Raising a lower bound a few pairs of Majorana operators at a time: one N–O σ bond and one O–H σ bond of hydroxylamine with its N–O–H5 angle at 135°

Hydroxylamine (H₃NO, SMILES NO), with its N–O–H5 angle set to 135°. Bond lengths in Å: N–O 1.43; O–H5 0.97. We keep 4 electrons in 4 atom-centred combinations of RHF/def2-SVP orbitals, and freeze the other 14. They are 1 = sp(O→H5), 2 = s(H5), 3 = sp(N→O), 4 = sp(O→N).

Let a_p and b_p remove an up and a down electron from orbital p, and E_pq = a_p†a_q + b_p†b_q. Then H = Σ h_pq E_pq + ½ Σ (pq|rs) (E_pq E_rs − δ_qr E_ps) is defined by these rounded integrals, with h_pq = h_qp and (pq|rs) = (qp|rs) = (rs|pq). Any others are set to zero. That can drop small repulsion integrals. With that and the rounding, this H is only a model of the active space. Energies are in millihartree.
h11 = −2848, h22 = −1625, h33 = −1738, h44 = −2601, h12 = −473, h13 = −107, h14 = −208, h23 = −62, h24 = 4, h34 = −421
(11|11) = 1088, (11|22) = 552, (11|33) = 386, (11|44) = 814, (22|22) = 762, (22|33) = 253, (22|44) = 412, (33|33) = 869, (33|44) = 519, (44|44) = 1002
(12|12) = 17, (14|14) = 78, (24|24) = 13, (34|34) = 15
(11|13) = 27, (11|14) = −12, (11|24) = 14, (11|34) = −18, (22|12) = 30, (22|13) = 14, (22|14) = −23, (22|23) = −9, (22|24) = −34, (33|13) = −19, (33|14) = 31, (33|23) = −11, (33|24) = 27, (33|34) = 12, (44|12) = −18, (44|13) = 12, (44|14) = 33, (44|24) = 52
(14|34) = 10

Number the spin orbitals so that c_p = a_p and c_(p+4) = b_p. Take the Majorana operators x_j = c_j† + c_j and w_j = c_j† − c_j, the second without its usual factor of i, to keep everything real. They all anticommute, and x_j† = x_j, w_j† = −w_j, x_j² = 1 and w_j² = −1. The occupation of spin orbital j is (1 − x_j w_j)/2. Then H is the average of this sum and its image under the exchange of up and down, j ↔ j + 4:
−5007.25 + 599.5 x1w1 + 476 x1w2 + 82 x1w3 + 189.5 x1w4 − 476 w1x2 − 82 w1x3 − 189.5 w1x4 + 42 x2w2 + 72 x2w3 − 54 x2w4 − 72 w2x3 + 54 w2x4 + 153 x3w3 + 433 x3w4 − 433 w3x4 + 408 x4w4 + 267.5 x1w1x2w2 + 7 x1w1x2w4 − 7 x1w1w2x4 + 193 x1w1x3w3 − 9 x1w1x3w4 + 9 x1w1w3x4 + 368 x1w1x4w4 + 272 x1w1x5w5 + 13.5 x1w3x5w5 − 6 x1w4x5w5 − 13.5 w1x3x5w5 + 6 w1x4x5w5 + 276 x1w1x6w6 + 7 x1w1x6w8 − 7 x1w1w6x8 + 193 x1w1x7w7 − 9 x1w1x7w8 + 9 x1w1w7x8 + 407 x1w1x8w8 + 7 x1x2w2w3 − 11.5 x1x2w2w4 − 9 x1w2x4w4 + 4.25 x1w2x5w6 − 8.5 x1w2w5x6 + 15 x1w2x6w6 − 9 x1w2x8w8 + 15.5 x1x3w3w4 + x1w3x4w4 + 7 x1w3x6w6 − 9.5 x1w3x7w7 + 6 x1w3x8w8 + 19.5 x1w4x5w8 − 39 x1w4w5x8 − 11.5 x1w4x6w6 + 15.5 x1w4x7w7 + 5 x1w4x7w8 − 5 x1w4w7x8 + 16.5 x1w4x8w8 − 7 w1x2w2x3 + 11.5 w1x2w2x4 + 9 w1x2x4w4 + 4.25 w1x2w5x6 − 15 w1x2x6w6 + 9 w1x2x8w8 − 15.5 w1x3w3x4 − w1x3x4w4 − 7 w1x3x6w6 + 9.5 w1x3x7w7 − 6 w1x3x8w8 + 19.5 w1x4w5x8 + 11.5 w1x4x6w6 − 15.5 w1x4x7w7 − 5 w1x4x7w8 + 5 w1x4w7x8 − 16.5 w1x4x8w8 + 126.5 x2w2x3w3 + 199.5 x2w2x4w4 + 190.5 x2w2x6w6 − 4.5 x2w3x6w6 − 17 x2w4x6w6 + 4.5 w2x3x6w6 + 17 w2x4x6w6 + 126.5 x2w2x7w7 + 206 x2w2x8w8 + 13.5 x2x3w3w4 − 5.5 x2w3x7w7 + 3.25 x2w4x6w8 − 6.5 x2w4w6x8 + 13.5 x2w4x7w7 + 26 x2w4x8w8 − 13.5 w2x3w3x4 + 5.5 w2x3x7w7 + 3.25 w2x4w6x8 − 13.5 w2x4x7w7 − 26 w2x4x8w8 + 252 x3w3x4w4 + 217.25 x3w3x7w7 + 6 x3w4x7w7 − 6 w3x4x7w7 + 259.5 x3w3x8w8 + 3.75 x3w4x7w8 − 7.5 x3w4w7x8 + 3.75 w3x4w7x8 + 250.5 x4w4x8w8

E₀ is the lowest energy of this finite-basis H for N↑ = 2 up and N↓ = 2 down electrons. ⟨H⟩ is linear in the moments, the expectation values of products of Majorana operators. As H is real, we can take the state to be real. Then products that are minus their own adjoint have moment zero, and so do those that change N↑ by an odd number. We also average the state over the exchange, so that images have the same moment. Minimizing ⟨H⟩ over all values of the moments that meet a chosen set of necessary conditions is a semidefinite program, and gives a lower bound (the moment or sum-of-squares hierarchy, or bootstrap).

The conditions that we impose are:
- Box bounds: every moment is within ±1.
- The square O†O has ⟨O†O⟩ ≥ 0 for every real combination O of the operators in a chosen basis, so that their moment matrix ⟨A†B⟩ is positive semidefinite. The basis can hold 1 and any product of two Majorana operators. The matrix has two blocks: mixed, for those that change N↑ by one, and same-spin, for the others. A moment enters the program when it first appears in H or in a condition, so a larger basis can bring new unknowns. So we test a candidate on the known part of its matrix, leaving out the operators whose products with it are new moments.
- Sum rules: ⟨(2N↑ − 4)P⟩ = ⟨(2N↓ − 4)P⟩ = 0 for every operator P that the basis can hold, where 2N↑ = 4 − x1w1 − x2w2 − x3w3 − x4w4 and 2N↓ = 4 − x5w5 − x6w6 − x7w7 − x8w8.

This H is small enough to diagonalize, so we do that first. To make a trial state, we take the main kets of the exact lowest state, and optimize and round their amplitudes. This trial state, which we don't normalize, gives an upper bound. Its kets give the occupations of the spin orbitals, whose creators stand in that order.
ψ = 100|10011010⟩ + 100|10101001⟩ + 93|10011001⟩ + 76|01011001⟩ + 76|10010101⟩ + 75|10010110⟩ + 75|01101001⟩ + 73|01011010⟩ + 73|10100101⟩ + 67|10101010⟩ + 45|01101010⟩ + 45|10100110⟩ + 43|01010101⟩ + 37|01010110⟩ + 37|01100101⟩ + 20|01100110⟩ − 19|10101100⟩ − 19|10011100⟩ − 19|11001010⟩ − 19|11001001⟩ − 9|01011100⟩ − 9|11000101⟩ − 8|01101100⟩ − 8|11000110⟩ + 5|00111010⟩ + 5|10100011⟩ + 3|00110110⟩ + 3|00111001⟩ + 3|01100011⟩ + 3|10010011⟩
Its energy is U ≈ −7536.333. By the gap we mean U minus the lower bound, and by a gain or loss a rise or fall of the lower bound. We also use E₀ to judge our progress and decide when to stop.

We start with these operators in the basis:
Block same-spin: all but x5x6, x5w6, x5x7, x5w7, x5x8, x5w8, w5x6, w5w6, w5x7, w5w7, w5x8, w5w8, x6x7, x6w7, x6x8, x6w8, w6x7, w6w7, w6x8, w6w8, x7x8, x7w8, w7x8 and w7w8
The bound is then −7715.0.

At each step we look for single operators or small groups that would rule out the current minimizer, and shortlist them, mainly by cheap estimates that use ψ. We try each candidate by solving again, and keep the one that raises the bound most per operator. Those that we show or work through are picked afterwards: the winner, and a sample that favours large gains and violations. Choices are made before rounding, and ties or very near ties are broken arbitrarily. Gains, losses and computed bounds follow from the rounded gaps, so a very small gain or loss shows as zero. Moments, matrix entries, weights and other diagnostics are each rounded from unrounded values, so they can disagree in the last digits, or show as zero when small. Numbers are computed in floating point unless they are called proved. Proved bounds are rounded outwards, and the windows between them come from the printed numbers. By the minimizer we mean the optimal moments, taken near their analytic centre if they aren't unique.

The dual solution is a certificate: it writes ⟨H⟩ as the bound plus nonnegative terms, such as weighted squares. A term's slack is its value in ψ, so the slacks add up to the gap and show where the bound, or ψ, falls short. In a tight certificate, an operator's square can therefore have a large weight only if the operator nearly annihilates ψ. A certificate's split into squares isn't unique, so squares that we quote in different places can come from different splits. In tables, O combines the new operators, and perhaps some already in the basis, so that its square has a negative average at the minimizer.

Step 1. The gap is 178.7. We try 30 candidates, and show 6.
Terms with most slack, taking at most one from each block: 39(1 − ⟨x1w4w5x8⟩) has 39; 20(1 + ⟨x1w4x5w8⟩) has 20; 20(1 + ⟨w1x4w5x8⟩) has 20.
The off-diagonal moments that lower the minimizer's energy most, relative to ψ, are ⟨x1w4w5x8⟩ = 1 (0.00 in ψ; coefficient −39 in ⟨H⟩, counting every term with this moment), ⟨x1w4x5w8⟩ = −1 (0.00 in ψ; coefficient 19.5 in ⟨H⟩), ⟨w1x4w5x8⟩ = −1 (0.00 in ψ; coefficient 19.5 in ⟨H⟩) and ⟨x1w2w5x6⟩ = 1 (−0.81 in ψ; coefficient −8.5 in ⟨H⟩).
add | O | ⟨O†O⟩ | in ψ | gain
x5w8 | x5w8 + 0.6 x1w4 − 0.6 w1x4 + 0.6 x3w4 | −1.5 | 2.2 | 64.5
x5w8, w5x8, x7w8 | x1w4 − w1x4 + 0.8 x5w8 − 0.8 w5x8 + 0.8 x7w8 | −5.7 | 4.1 | 118.0
x5w8, w5x8, w7x8 | x1w4 − w1x4 + 0.8 x5w8 − 0.8 w5x8 − 0.8 w7x8 | −5.7 | 4.1 | 118.0
x7w8 | x3w4 + x7w8 + 1 | −2.8 | 1.1 | 32.2
w7x8 | x3w4 − w7x8 + 1 | −2.8 | 1.1 | 32.2
x1w5, x1x6, w2w5 | x1w5 + x1x6 + w2w5 | −2.6 | 1.0 | 13.7
We keep x5w8.

Step 2. The gap is 114.2. We try 24 candidates, and show 6.
Off the diagonal, the energy is lowered most by ⟨w1x4w5x8⟩ = −1 (0.00 in ψ; coefficient 19.5 in ⟨H⟩), ⟨x1w2w5x6⟩ = 1 (−0.81 in ψ; coefficient −8.5 in ⟨H⟩) and ⟨x3w4w7x8⟩ = 1 (−0.94 in ψ; coefficient −7.5 in ⟨H⟩).
The minimizer has ⟨x1w2w5x6⟩ = 1 (−0.81 in ψ; coefficient −8.5 in ⟨H⟩), ⟨x1w2⟩ = −0.90 and ⟨w1x2⟩ = 0.90. For O = x1w5 + w2w5 + w2x6,
⟨O†O⟩ = 3 + 2⟨x1w2⟩ − 2⟨x1w2w5x6⟩ − 2⟨w1x2⟩ = 3.00 − 1.80 − 2.00 − 1.80 = −2.60, against 1.0 in ψ.
Adding x1w5, w2w5 and w2x6 would constrain ⟨x1w2w5x6⟩, whose box-bound term has slack 15. They gain 13.7.
Other candidates:
add | O | ⟨O†O⟩ | in ψ | gain
w5x8 | w3x4 + w5x8 + 0.6 w1x4 − 0.6 | −1.7 | 1.6 | 31.1
x7x8 | x8w8 − 0.9 x7x8 + 0.8 w1x2 + 0.6 x3w4 − 0.3 x1w1 − 0.3 x3w3 | −0.088 | 0.10 | 0.9
x7w8 | x3w4 + x7w8 + 1 | −2.8 | 1.1 | 27.2
w7x8 | x3w4 − w7x8 + 1 | −2.8 | 1.1 | 27.0
x1w5, x1x6, w2w5 | x1w5 + x1x6 + w2w5 | −2.6 | 1.0 | 13.7
We keep w5x8.

Step 3. The gap is 83.1. We try 27 candidates, and show 7.
Terms with most slack: 8.5(1 − ⟨x1w2w5x6⟩) has 15; 7.5(1 − ⟨x3w4w7x8⟩) has 15.
Off the diagonal, the energy is lowered most by ⟨x1w2w5x6⟩ = 1 (−0.81 in ψ; coefficient −8.5 in ⟨H⟩), ⟨x3w4w7x8⟩ = 1 (−0.94 in ψ; coefficient −7.5 in ⟨H⟩), ⟨x1w2x5w6⟩ = −1 (0.81 in ψ; coefficient 4.25 in ⟨H⟩) and ⟨w1x2w5x6⟩ = −1 (0.81 in ψ; coefficient 4.25 in ⟨H⟩).
The minimizer has ⟨x3w4w7x8⟩ = 1 (−0.94 in ψ; coefficient −7.5 in ⟨H⟩), ⟨x3w4⟩ = −0.94 and ⟨w3x4⟩ = 0.94. For O = x3w4 − w7x8 + 1,
⟨O†O⟩ = 3 − 2⟨x3w4w7x8⟩ + 2⟨x3w4⟩ − 2⟨w3x4⟩ = 3.00 − 2.00 − 1.88 − 1.88 = −2.76, against 1.1 in ψ.
Adding w7x8 would bring in 8 new moments, and constrain ⟨x3w4w7x8⟩ and ⟨w3x4w7x8⟩, whose box-bound terms have slack 15 + 7 = 22. It gains 22.4.
Other candidates:
add | O | ⟨O†O⟩ | in ψ | gain
x5w6 | x1w2 + x5w6 + 1 | −2.6 | 1.0 | 23.3
w5x6 | x1w2 − w5x6 + 1 | −2.6 | 1.0 | 23.3
w6x8 | x2w4 − w6x8 + 0.6 x2x3 − 0.6 w2x4 | −1.6 | 1.7 | 9.5
x7w8 | x3w4 + x7w8 + 1 | −2.8 | 1.1 | 22.4
x1w5, x1x6, w2w5 | x1w5 + x1x6 + w2w5 | −2.6 | 1.0 | 13.7
x1x6, w2w5, w2x6 | x1x6 + w2w5 + w2x6 | −2.6 | 1.0 | 13.7
We keep x5w6. To see why x5w6 and the constant go together, note that x5w6|10010110⟩ = −|10011010⟩. These kets have amplitudes 75 and 100 in ψ, so they cancel in x5w6 + 0.75. Its square averages to 0.21 in ψ, against 1.0 for x5w6 alone. The new certificate has x5w6 in the square of x5w6 − 0.73 x8w8 − 0.71 w1x2 + 2.06 + …, with weight 6.0, and its cross terms with x5w6 supply all of the coefficient −8.5 of ⟨x1w2w5x6⟩ in ⟨H⟩.

Step 4. The gap is 59.8. We try 26 candidates.
Terms with most slack: 7.5(1 − ⟨x3w4w7x8⟩) has 15; 4.3(1 + ⟨w1x2w5x6⟩) has 8.
Off the diagonal, the energy is lowered most by ⟨x3w4w7x8⟩ = 1 (−0.94 in ψ; coefficient −7.5 in ⟨H⟩), ⟨w1x2w5x6⟩ = −1 (0.81 in ψ; coefficient 4.25 in ⟨H⟩) and ⟨x3w4x7w8⟩ = −1 (0.94 in ψ; coefficient 3.75 in ⟨H⟩).
As a check, we then solve for each operator not yet in block same-spin, with these gains: x5x6 → 0.8; x5x7 → 0.1; x5w7 → 0.2; x5x8 → 0.0; w5x6 → 7.5; w5w6 → 0.8; w5x7 → 0.1; w5w7 → 0.1; w5w8 → 0.0; x6x7 → 0.0; x6w7 → 0.1; x6x8 → 0.0; x6w8 → 9.3; w6x7 → 0.1; w6w7 → 0.0; w6x8 → 9.3; w6w8 → 0.0; x7x8 → 0.5; x7w8 → 21.9; w7x8 → 21.8; w7w8 → 0.4.
The best of these is also the best of our candidates. We keep x7w8. Note that x7w8|10011001⟩ = −|10011010⟩. These kets have amplitudes 93 and 100 in ψ, so they cancel in x7w8 + 0.93. Its square averages to 0.10 in ψ, against 1.0 for x7w8 alone. The new certificate has x7w8 in the square of x7w8 + x2w2 − 0.7 w3x4 + 1.79 + …, with weight 5.3, and its cross terms with x7w8 supply all of the coefficient −7.5 of ⟨x3w4w7x8⟩ in ⟨H⟩.

Step 5. The gap is 37.9. We try 25 candidates, and show 9.
Terms with most slack: 4.3(1 + ⟨w1x2w5x6⟩) has 8; 3.8(1 + ⟨w3x4w7x8⟩) has 7.
(a) The minimizer has ⟨w3x4w7x8⟩ = −1 (0.94 in ψ; coefficient 3.75 in ⟨H⟩) and ⟨w3x4⟩ = 0.94. For O = w3x4 + w7x8 − 1,
⟨O†O⟩ = 3 + 2⟨w3x4w7x8⟩ − 4⟨w3x4⟩ = 3.00 − 2.00 − 3.76 = −2.76, against 1.1 in ψ.
Adding w7x8 would bring in 7 new moments, and constrain ⟨w3x4w7x8⟩, whose box-bound term has slack 7.3. It gains 7.0.
(b) The minimizer has ⟨x2w4x6w8⟩ = −1 (0.01 in ψ; coefficient 3.25 in ⟨H⟩), ⟨x2w4w6x8⟩ = 1 (−0.01 in ψ; coefficient −6.5 in ⟨H⟩), ⟨x3w4⟩ = −0.94 and ⟨x2w2x4w4⟩ = −0.05. For O = x2w4 + x6w8 + 0.6 x2x3 − 0.6 w2x4,
⟨O†O⟩ = 2.72 + 2⟨x2w4x6w8⟩ + 1.2⟨x3w4⟩ − 1.2⟨x2w2x4w4⟩ − 1.2⟨x2w4w6x8⟩ = 2.72 − 2.00 − 1.13 + 0.06 − 1.20 = −1.55, against 1.7 in ψ.
Adding x6w8 would bring in 6 new moments, and constrain ⟨x2w4w6x8⟩ and ⟨x2w4x6w8⟩, whose box-bound terms have slack 6.6 + 3.3 = 9.9. It gains 9.2.
Gains from other candidates: w5x6 → 7.5; w5w7 → 0.0; x6w7 → 0.2; x6x8 → 0.0; w6x8 → 9.1; w1x6, x2w5 and x2x6 → 6.8; w3x8, x4w7 and x4x8 → 6.6.
We keep x6w8.

Step 6. The gap is 28.74. We try 25 candidates, and show 7.
Off the diagonal, the energy is lowered most by ⟨w1x2w5x6⟩ = −1 (0.81 in ψ; coefficient 4.25 in ⟨H⟩), ⟨w3x4w7x8⟩ = −1 (0.94 in ψ; coefficient 3.75 in ⟨H⟩) and ⟨x1w4w5x8⟩ = 0.08 (0.00 in ψ; coefficient −39 in ⟨H⟩).
The minimizer has ⟨w3x4w7x8⟩ = −1 (0.94 in ψ; coefficient 3.75 in ⟨H⟩) and ⟨w3x4⟩ = 0.94. For O = w3x4 + w7x8 − 1,
⟨O†O⟩ = 3 + 2⟨w3x4w7x8⟩ − 4⟨w3x4⟩ = 3.00 − 2.00 − 3.76 = −2.76, against 1.1 in ψ.
Adding w7x8 would bring in 6 new moments, and constrain ⟨w3x4w7x8⟩, whose box-bound term has slack 7.3. It gains 6.94.
Other candidates:
add | O | ⟨O†O⟩ | in ψ | gain
w5x6 | w1x2 + w5x6 − 1 | −2.6 | 1.0 | 7.41
w5w8 | w5w8 + x6w8 − 0.9 w2x4 + 0.7 x1w3 − 0.4 x2w3 + 0.4 x5w8 | −0.11 | 0.16 | 0.14
w6x8 | w2x4 + 0.7 w2w3 + 0.7 w6x8 | −0.74 | 0.67 | 3.38
w1w5, w1x6, x2w5 | w1w5 + w1x6 + x2w5 | −2.6 | 1.0 | 6.78
w1w5, x2w5, x2x6 | w1w5 + x2w5 + x2x6 | −2.6 | 1.0 | 6.78
w3w7, x4w7, x4x8 | w3w7 + x4w7 + x4x8 | −2.8 | 1.1 | 6.63
We keep w5x6. Note that w5x6|10010110⟩ = |10011010⟩. These kets have amplitudes 75 and 100 in ψ, so they cancel in w5x6 − 0.75. Its square averages to 0.21 in ψ, against 1.0 for w5x6 alone. The new certificate has w5x6 in the square of w5x6 + 0.63 x4w4 − 0.61 x1w2 − 0.72 + …, with weight 7.9.

Step 7. The gap is 21.33. We try 24 candidates, and show 7.
Terms with most slack: 3.8(1 + ⟨w3x4w7x8⟩) has 7; the square of w1x4 − 0.97 x1w4 − 0.51 w2w4 − 0.55 + … with weight 53 has 4.5.
Off the diagonal, the energy is lowered most by ⟨w3x4w7x8⟩ = −1 (0.94 in ψ; coefficient 3.75 in ⟨H⟩), ⟨w2x4w6x8⟩ = −1 (0.01 in ψ; coefficient 3.25 in ⟨H⟩) and ⟨x1w4x5w8⟩ = −0.12 (0.00 in ψ; coefficient 19.5 in ⟨H⟩).
The minimizer has ⟨w3x4w7x8⟩ = −1 (0.94 in ψ; coefficient 3.75 in ⟨H⟩) and ⟨w3x4⟩ = 0.94. For O = w3w7 + w3x8 + x4w7,
⟨O†O⟩ = 3 − 4⟨w3x4⟩ + 2⟨w3x4w7x8⟩ = 3.00 − 3.76 − 2.00 = −2.76, against 1.1 in ψ.
Adding w3w7, w3x8 and x4w7 would constrain ⟨w3x4w7x8⟩, whose box-bound term has slack 7.3. They gain 6.63.
Other candidates:
add | O | ⟨O†O⟩ | in ψ | gain
w5x7 | w1w4 + x2w4 − 0.8 w5x7 + 0.8 x6w8 + 0.4 x1w4 + 0.4 x5w8 | −0.082 | 0.16 | 0.73
w5w8 | w5w8 + x6w8 − 0.9 w2x4 + 0.7 x1w3 − 0.4 x2w3 + 0.4 x5w8 | −0.11 | 0.16 | 0.13
x6w7 | w1x4 + 0.6 x2x4 + 0.5 w5x8 − 0.5 x6w7 + 0.3 x1x4 + 0.3 w1w3 | −0.027 | 0.11 | 0.12
w6x8 | w2x4 + 0.7 w2w3 + 0.7 w6x8 | −0.74 | 0.67 | 3.36
w7x8 | w3x4 + w7x8 − 1 | −2.8 | 1.1 | 6.91
w3x8, x4w7, x4x8 | w3x8 + x4w7 + x4x8 | −2.8 | 1.1 | 6.63
We keep w7x8.

If a square averages to −v at the minimizer, forcing it up to zero should raise the bound by about kv²/2, where k is its stiffness. A new operator often gains more than that, since it allows other squares too. One extra solve gives the stiffness of every square: 1/k = gᵀ(∇²Φ)⁻¹g, where g is the gradient of that average with respect to the independent moments, and Φ = −μ Σ log det is the interior-point solver's barrier, summed over the blocks and scalar inequalities, at the central path's point with μ = gap/200. These estimates can be a poor guide, so we leave them out at steps where box bounds account for much of the gap, and out of a step's table, or its set of worked examples, if that has an estimate far above the gap.

Step 8. The gap is 14.42. We try 23 candidates, and show 10.
Terms with most slack: the square of x1w4 − 0.97 w1x4 + 0.52 w2w4 + 0.57 + … with weight 53 has 4.5; 3.3(1 + ⟨w2x4w6x8⟩) has 3.3.
(a) The minimizer has ⟨w2x4w6x8⟩ = −1 (0.01 in ψ; coefficient 3.25 in ⟨H⟩) and ⟨w3x4⟩ = 0.94. For O = w2x4 + 0.7 w2w3 + 0.7 w6x8,
⟨O†O⟩ = 1.98 − 1.4⟨w3x4⟩ + 1.4⟨w2x4w6x8⟩ = 1.98 − 1.32 − 1.40 = −0.74, against 0.67 in ψ.
Adding w6x8 would bring in 4 new moments, and give the enlarged matrix the lowest eigenvalue −0.52, whose eigenvector's square has stiffness 210, which suggests a gain of 28, except that a gain can't exceed the gap. It gains 3.36.
(b) For O = x4w6 + 0.7 w2x8 + 0.7 w3w6,
⟨O†O⟩ = 1.98 + 1.4⟨w2x4w6x8⟩ − 1.4⟨w3x4⟩ = 1.98 − 1.40 − 1.32 = −0.74, against 0.67 in ψ.
Adding w2x8, w3w6 and x4w6 would give eigenvalue −0.37 and stiffness 280, so we expect 19, except that a gain can't exceed the gap. They gain 2.14.
Gains from other candidates: w5w7 → 0.03; x6w7 → 0.18; x6w7 and w6x7 → 0.27; w6w8 → 0.01; x7x8 → 0.14; w2w6, w3x8 and x4x8 → 2.14; w2w6, x4w7 and x4x8 → 2.14; w2w7, w2x8 and x4w6 → 2.14.
We keep w6x8.

Step 9. The gap is 11.06. We try 22 candidates, and show 6.
Off the diagonal, the energy is lowered most by ⟨x1w4w5x8⟩ = 0.08 (0.00 in ψ; coefficient −39 in ⟨H⟩), ⟨x1w4x5w8⟩ = −0.08 (0.00 in ψ; coefficient 19.5 in ⟨H⟩), ⟨w1x4w5x8⟩ = −0.08 (0.00 in ψ; coefficient 19.5 in ⟨H⟩) and ⟨x3w4w7x8⟩ = −0.81 (−0.94 in ψ; coefficient −7.5 in ⟨H⟩).
add | lowest eigenvector of the enlarged matrix | eigenvalue −v | eigenvector's square in ψ | k | kv²/2 | gain
x5w7 | 0.4 x5w7 − 0.4 w6x8 + 0.4 x2w4 − 0.4 w2x4 + … | −0.066 | 0.037 | 150 | 0.33 | 0.76
x5x8, w5w8 | 0.4 x6w8 − 0.4 w6x8 − 0.3 x5x8 + 0.3 w5w8 + … | −0.075 | 0.040 | 95 | 0.27 | 0.31
w5x7 | 0.4 w5x7 − 0.4 x6w8 − 0.4 x2w4 + 0.4 w2x4 + … | −0.066 | 0.037 | 150 | 0.33 | 0.76
x6w7, w6x7 | 0.4 x1w4 − 0.4 w1x4 + 0.3 x5w8 − 0.3 w5x8 + … | −0.048 | 0.024 | 150 | 0.17 | 0.27
x6x8 | 0.5 x6x8 + 0.5 w5x8 − 0.3 x1w4 + 0.3 w1x4 + … | −0.021 | 0.026 | 42 | 0.01 | 0.00
w6x7 | 0.4 x5w8 + 0.4 x1w4 − 0.4 w1x4 − 0.4 w6x7 + … | −0.027 | 0.028 | 220 | 0.08 | 0.19
We keep x5w7.

Step 10. The gap is 10.30. We try 29 candidates, and show 5.
Terms with most slack: the square of x1w4 − 0.93 w1x4 + 0.64 w2w4 + 0.61 w3w4 + … with weight 46 has 4.1.
Gains from some candidates: x5x6 and w6w7 → 0.00; x5x8 → 0.00; w5x7 → 0.04; x6x8 → 0.00; w6x7 → 0.05.
A larger group can help where its members can't. So when progress is slow, we may also add many of a block's operators at once, and repeatedly drop those that the certificate needs least. Of the groups along the way that are small enough for one step (never over 14) and keep over 15% of the gain that the pruning starts with, we take the one that gains most per operator. Blocks that lack fewer than four operators are left out. A dash means that the operators added gain too little to be worth pruning, or that pruning left no such group. In block mixed the pruning starts from only 40 of the missing operators.
block | missing operators | gain from all | group left by pruning | its gain | per operator
same-spin | 15 | 0.08 | – | – | –
mixed | 64 | 7.28 | x1x5, x1w5, w1x5, w1w5, x2x5, x2w5 | 1.68 | 0.28
We keep x1x5, x1w5, w1x5, w1w5, x2x5 and x2w5.

Steps 11 to 13, showing only what we keep:
step | gap | add | O | ⟨O†O⟩ | in ψ | gain
11 | 8.62 | w1w6 | w1x5 + 0.44 w1w6 + 0.43 x2x5 + 0.3 x1x5 + 0.3 w1w5 + 0.22 x1w5 | −0.0025 | 0.012 | 0.23
12 | 8.39 | w1x6 | (no short one found with round coefficients and a sizeable violation) | – | – | 0.15
13 | 8.24 | w6x7 | (no short one found with round coefficients and a sizeable violation) | – | – | 0.14

Step 14. The gap is 8.10. We try 49 candidates, and show 7.
Off the diagonal, the energy is lowered most by ⟨w1x4w5x8⟩ = −0.13 (0.00 in ψ; coefficient 19.5 in ⟨H⟩), ⟨x1w4x5w8⟩ = −0.12 (0.00 in ψ; coefficient 19.5 in ⟨H⟩) and ⟨x1w4w5x8⟩ = 0.022 (−0.003 in ψ; coefficient −39 in ⟨H⟩).
Gains from some candidates: x5x7 → 0.00; w5x7 → 0.02; x6w7 → 0.07; w1w7, w1w8 and x4w7 → 0.04; w1w7, x2x7 and x4w7 → 0.04; w2w5, w3x8 and x4w5 → 0.01; x3x5 → 0.05.
We again add many operators at once and prune them. In block mixed the pruning starts from only 40 of the missing operators.
block | missing operators | gain from all | group left by pruning | its gain | per operator
same-spin | 14 | 0.11 | – | – | –
mixed | 56 | 5.08 | x3w8, w3w6, w3w7, w3x8, w3w8, x4w7, w4x7 | 0.90 | 0.13
We keep x3w8, w3w6, w3w7, w3x8, w3w8, x4w7 and w4x7.

At step 11 we also tried adding many operators at once and pruning them, but got no better small group. With 25 operators added, the bound is −7543.53 and the gap is 7.20. We stop here to keep the program small.

Gains from completing one block: same-spin → 1.10; mixed → 4.18.
Putting every allowed operator into the basis would leave a gap of 1.091.

The sum-of-squares certificate for the conditions that we chose, rounded to rational numbers and verified in exact arithmetic, proves E₀ ≥ −7543.54. These are some of its main squares:
weight | operator | slack
326 | x2w2 + 0.56 w1w2 − 0.49 x1x2 + 0.29 x1w2 + … | 0.4
260 | x3w3 + 0.44 x7w7 + 0.44 x3x4 − 0.39 w3w4 + … | 0.4
154 | x4w4 + 0.65 w3w4 + 0.33 w1w4 + 0.31 w3x4 + … | 0.9
57 | x3w4 + 0.97 w3x4 − 0.58 x1x2 − 0.55 w1w2 + … | 1.5
53 | w3w7 + 0.81 w3x8 − 0.31 x3w8 + 0.25 x4w7 + … | 0.6
26 | w1x4 − 0.9 x1w4 + 0.86 x2x4 − 0.59 w2w4 + … | 2.2
Note that x2w2|01101001⟩ = −w1w2|10101001⟩. These kets have amplitudes 75 and 100 in ψ, so they cancel in x2w2 + 0.75 w1w2. Its square averages to 0.21 in ψ, against 1.0 for x2w2 alone.

With the trial state, we have proved −7543.54 ≤ E₀ ≤ −7536.33, a window of 7.21. Our earlier diagonalization gave E₀ ≈ −7536.82, so the lower bound is off by 6.72 and the upper by 0.49.